The band edge of a layered potential

A particle on the line has H = −d²/dx² + V (ħ²/2m = 1). V is periodic, and each period has layers of widths w = (1/2, 1, 1) and heights h = (0, 2, 8). Enclose the bottom E₀ of the spectrum.

Bounds are rounded outwards (lower ones down, upper ones up), the free gap is rounded down, and the rank-one test's sum is rounded up. Percentages come from the rounded numbers as printed.

The bottom belongs to a periodic function, and H ≥ V + W′ − W² for any W. The mean of V is μ = (2 + 8)/(5/2) = 4, an upper bound. With W′ = μ − V, W passes the interfaces at 0, 2, 4, 0 plus a constant, so centring it gives E₀ ≥ 4 − 2² = 0, no better than min V.

On one period −d²/dx² ≥ Δ(1 − |1⟩⟨1|), with Δ ≤ 4π²/(Σw)², the free gap, and |1⟩ the normalized constant. By Cauchy–Schwarz, H ≥ E if E < Δ and Σw/(h + Δ − E) ≤ Σw/Δ. Here 16π²/25 > 25/4 = Δ, and E = 31/12 passes the rank-one test: 3/22 + 3/17 + 3/35 ≤ 0.3986 ≤ 2/5. So E₀ ≥ 31/12 > 2.583.

For an upper bound let g be periodic with mean zero and g″ = V − μ, so that ∫Vg = −∫g′². At depth t in each layer, the first-order correction is
  g = −1/20 + 11t/5 − 2t²: ∫g′² = 133/150, ∫g² = 57/800
  g = 11/20 + t/5 − t²: ∫g′² = 73/75, ∫g² = 191/1200
  g = −1/4 − 9t/5 + 2t²: ∫g′² = 103/75, ∫g² = 311/1200
In all ∫g′² = 97/30, ∫g² = 47/96 and ∫(V − μ)g² = 13/30. So 1 + (3/4)g gives E₀ ≤ 4 + (−97/32 + 39/160)/(5/2 + 141/512) = 21284/7105 < 2.996.

So 2.583 ≤ E₀ ≤ 2.996, a gap of 40% of the depth below V's mean (1.02). Numerically (uncertified) E₀ ≈ 2.9814. On the same scale the lower bounds 0.000 and 2.583 miss it by 292% and 39%, and the upper bounds 4.000 and 2.996 by 100% and 1.4%.